A sum of squares for the transverse-field Ising model on a graph of seven sites and eleven bonds

Each site has a spin ½ with Pauli matrices X, Y, Z, and a string is a product of these. Enclose the lowest eigenvalue E₀ of
  (a) H = −Z₁Z₂ − Z₁Z₃ − 4Z₂Z₃ − 4Z₂Z₄ − 4Z₂Z₅ − 4Z₃Z₆ − 4Z₃Z₇ − 2Z₄Z₅ − 2Z₄Z₇ − 2Z₅Z₆ − 2Z₆Z₇ − 3X₁ − 5X₂ − 5X₃ − X₄ − X₅ − X₆ − X₇
  (b) H = −Z₁Z₂ − Z₁Z₃ − Z₂Z₃ + Z₂Z₄ + Z₂Z₅ + Z₃Z₆ + Z₃Z₇ + Z₄Z₅ + Z₄Z₇ + Z₅Z₆ + Z₆Z₇ − X₁ − 2X₂ − 2X₃ − 4X₄ − 4X₅ − 4X₆ − 4X₇

Bounds are rounded outwards (lower ones down, upper ones up). Unless stated otherwise, percentages come from the rounded numbers as printed.

(a) Giving each term its own lowest eigenvalue, E₀ ≥ −47. The aim is to write the energy as a constant plus squares A†A, whose means cannot be negative. H is unchanged by the site permutations (4 5)(6 7) and (2 3)(4 6)(5 7). Average the ground state over the group that these generate, and write ≃ between operators that then have equal means. Then H ≃ −2Z₁Z₂ − 4Z₂Z₃ − 16Z₂Z₄ − 4Z₄Z₅ − 4Z₄Z₇ − 3X₁ − 10X₂ − 4X₄. In A†A, two strings with real coefficients leave a cross term only if they commute, and a relative factor i reverses that. Take
  A₁ = 4 − 8Z₄Z₇ − iZ₃Y₇ + 3iZ₄Y₇ + 3Z₄Z₆
    A₁†A₁ = 99 − 64Z₄Z₇ + 24Z₄Z₆ + 16Z₃Z₄X₇ − 48X₇ − 48Z₆Z₇ − 6Z₃Z₄ ≃ 99 − 64Z₄Z₇ + 24Z₄Z₆ + 16Z₂X₄Z₇ − 48X₄ − 48Z₄Z₅ − 6Z₂Z₆
  A₂ = 12 − Z₁Z₂ − 2Z₂Z₃ − 8Z₂Z₄ − 5X₂ + iY₄Z₇ − Z₂Z₇
    A₂†A₂ = 240 − 24Z₁Z₂ − 48Z₂Z₃ − 192Z₂Z₄ − 120X₂ − 24Z₂Z₇ + 4Z₁Z₃ + 16Z₁Z₄ + 2Z₁Z₇ + 32Z₃Z₄ + 4Z₃Z₇ − 16Z₂X₄Z₇ + 16Z₄Z₇ ≃ 240 − 20Z₁Z₂ − 48Z₂Z₃ − 188Z₂Z₄ − 120X₂ + 8Z₂Z₆ + 18Z₁Z₄ − 16Z₂X₄Z₇ + 16Z₄Z₇
  A₃ = 2 − 2X₁ − Z₁Z₇
    A₃² = 9 − 8X₁ − 4Z₁Z₇ ≃ 9 − 8X₁ − 4Z₁Z₄
Let W = 2A₁†A₁ + 2A₂†A₂ + 9A₃², and compare it with the energy term by term:
operator | coefficient in W | in 24H
Z₁Z₂ | 2·(−20) = −40 | −48
Z₂Z₃ | 2·(−48) = −96 | −96
Z₂Z₄ | 2·(−188) = −376 | −384
Z₄Z₅ | 2·(−48) = −96 | −96
Z₄Z₇ | 2·(−64) + 2·16 = −96 | −96
X₁ | 9·(−8) = −72 | −72
X₂ | 2·(−120) = −240 | −240
X₄ | 2·(−48) = −96 | −96
Z₄Z₆ | 2·24 = 48 | 0
Z₂X₄Z₇ | 2·16 + 2·(−16) = 0 | 0
Z₂Z₆ | 2·(−6) + 2·8 = 4 | 0
Z₁Z₄ | 2·18 + 9·(−4) = 0 | 0
1 | 2·99 + 2·240 + 9·9 = 759 | 0
So 24H ≃ W − 759 − 8Z₁Z₂ − 8Z₂Z₄ − 48Z₄Z₆ − 4Z₂Z₆. As ⟨W⟩ ≥ 0 and no string's mean exceeds 1 in size, E₀ ≥ (−759 − 8 − 8 − 48 − 4)/24 = −827/24 ≥ −34.4584.

For an upper bound, take these blocks side by side (unnormalized, with Z = 1 on ↑):
  |↑⟩ + 2|↓⟩ on site 1, with ⟨X₁⟩ = 4/5, ⟨Z₁⟩ = −3/5
  |↑↓↓⟩ + 5|↓↓↓⟩ on sites 2, 4 and 5, with ⟨X₂⟩ = 5/13, ⟨Z₂⟩ = −12/13, ⟨X₄⟩ = ⟨X₅⟩ = 0, ⟨Z₄⟩ = ⟨Z₅⟩ = −1, ⟨Z₂Z₄⟩ = ⟨Z₂Z₅⟩ = 12/13, ⟨Z₄Z₅⟩ = 1
  |↑↓↓⟩ + 5|↓↓↓⟩ on sites 3, 6 and 7, with ⟨X₃⟩ = 5/13, ⟨Z₃⟩ = −12/13, ⟨X₆⟩ = ⟨X₇⟩ = 0, ⟨Z₆⟩ = ⟨Z₇⟩ = −1, ⟨Z₃Z₆⟩ = ⟨Z₃Z₇⟩ = 12/13, ⟨Z₆Z₇⟩ = 1
A term's mean is the product of its parts' means in the blocks. This gives ⟨H⟩ = −(−3/5)·(−12/13) − (−3/5)·(−12/13) − 4·(−12/13)·(−12/13) − 4·(12/13) − 4·(12/13) − 4·(12/13) − 4·(12/13) − 2 − 2·(−1)·(−1) − 2·(−1)·(−1) − 2 − 3·(4/5) − 5·(5/13) − 5·(5/13) ≤ −33.5313.

Hence −34.4584 ≤ E₀ ≤ −33.5313, a gap of 2.8% of the trial energy's depth below the spectrum's mean (at 0). Numerically (uncertified) E₀ ≈ −33.8307, so the lower bound has 68% of the slack. Of the unrounded lower bound's slack in the ground state, in shares rounded to add up, the squares in turn hold 33%, 20%, 7%, and the leftover terms 40%.

(b) Term by term, E₀ ≥ −32. Average as before. Then H ≃ −2Z₁Z₂ − Z₂Z₃ + 4Z₂Z₄ + 2Z₄Z₅ + 2Z₄Z₇ − X₁ − 4X₂ − 16X₄. Take
  A₁ = 5 − 2Z₁Z₃ − X₁ − 4X₃ − iZ₂Y₃
    A₁†A₁ = 47 − 20Z₁Z₃ − 10X₁ − 40X₃ + 4Z₁Z₂X₃ + 8X₁X₃ − 8Z₂Z₃ ≃ 47 − 20Z₁Z₂ − 10X₁ − 40X₂ + 4Z₁Z₂X₃ + 8X₁X₂ − 8Z₂Z₃
  A₂ = 2Z₁Z₂ + 4X₁ − 4X₃ − iZ₂Y₃
    A₂†A₂ = 37 − 16Z₁Z₂X₃ − 32X₁X₃ − 8Z₂Z₃ ≃ 37 − 16Z₁Z₂X₃ − 32X₁X₂ − 8Z₂Z₃
  A₃ = 2Z₃ + Z₄ + Z₆ + 9Z₇ − 8iY₇
    A₃†A₃ = 151 + 4Z₃Z₄ + 4Z₃Z₆ + 36Z₃Z₇ + 2Z₄Z₆ + 18Z₄Z₇ + 18Z₆Z₇ − 144X₇ ≃ 151 + 4Z₂Z₆ + 40Z₂Z₄ + 2Z₄Z₆ + 18Z₄Z₇ + 18Z₄Z₅ − 144X₄
Let W = 4A₁†A₁ + A₂†A₂ + 4A₃†A₃:
operator | in W | in 40H
Z₁Z₂ | 4·(−20) = −80 | −80
Z₂Z₃ | 4·(−8) − 8 = −40 | −40
Z₂Z₄ | 4·40 = 160 | 160
Z₄Z₅ | 4·18 = 72 | 80
Z₄Z₇ | 4·18 = 72 | 80
X₁ | 4·(−10) = −40 | −40
X₂ | 4·(−40) = −160 | −160
X₄ | 4·(−144) = −576 | −640
Z₁Z₂X₃ | 4·4 − 16 = 0 | 0
X₁X₂ | 4·8 − 32 = 0 | 0
Z₂Z₆ | 4·4 = 16 | 0
Z₄Z₆ | 4·2 = 8 | 0
1 | 4·47 + 37 + 4·151 = 829 | 0
So 40H ≃ W − 829 + 8Z₄Z₅ + 8Z₄Z₇ − 64X₄ − 16Z₂Z₆ − 8Z₄Z₆. Thus E₀ ≥ (−829 − 8 − 8 − 64 − 16 − 8)/40 = −23.325.

For an upper bound, take these blocks side by side:
  2|↑↑↑⟩ + |↑↑↓⟩ + |↑↓↑⟩ + |↑↓↓⟩ + |↓↑↑⟩ + |↓↑↓⟩ + |↓↓↑⟩ + 2|↓↓↓⟩ on sites 1, 2 and 3, with ⟨X₁⟩ = ⟨X₂⟩ = ⟨X₃⟩ = 6/7, ⟨Z₂⟩ = ⟨Z₃⟩ = 0, ⟨Z₁Z₂⟩ = ⟨Z₁Z₃⟩ = ⟨Z₂Z₃⟩ = 3/7
  5|↑↑↑⟩ + 6|↑↑↓⟩ + 6|↑↓↑⟩ + 7|↑↓↓⟩ + 7|↓↑↑⟩ + 6|↓↑↓⟩ + 6|↓↓↑⟩ + 5|↓↓↓⟩ on sites 4, 5 and 7, with ⟨X₄⟩ = 71/73, ⟨Z₄⟩ = ⟨Z₅⟩ = ⟨Z₇⟩ = 0, ⟨X₅⟩ = ⟨X₇⟩ = 72/73, ⟨Z₄Z₅⟩ = ⟨Z₄Z₇⟩ = −12/73
  |↑⟩ + |↓⟩ on site 6, with ⟨X₆⟩ = 1, ⟨Z₆⟩ = 0
This gives ⟨H⟩ = −3/7 − 3/7 − 3/7 − 12/73 − 12/73 − 6/7 − 2·(6/7) − 2·(6/7) − 4·(71/73) − 4·(72/73) − 4 − 4·(72/73) ≤ −21.6810.

Hence −23.325 ≤ E₀ ≤ −21.6810, a gap of 7.6% of the trial energy's depth below the spectrum's mean (at 0). Numerically E₀ ≈ −22.0995, so the lower bound has 75% of the slack. The squares hold 5%, 4%, 9%, and the leftover terms 82%.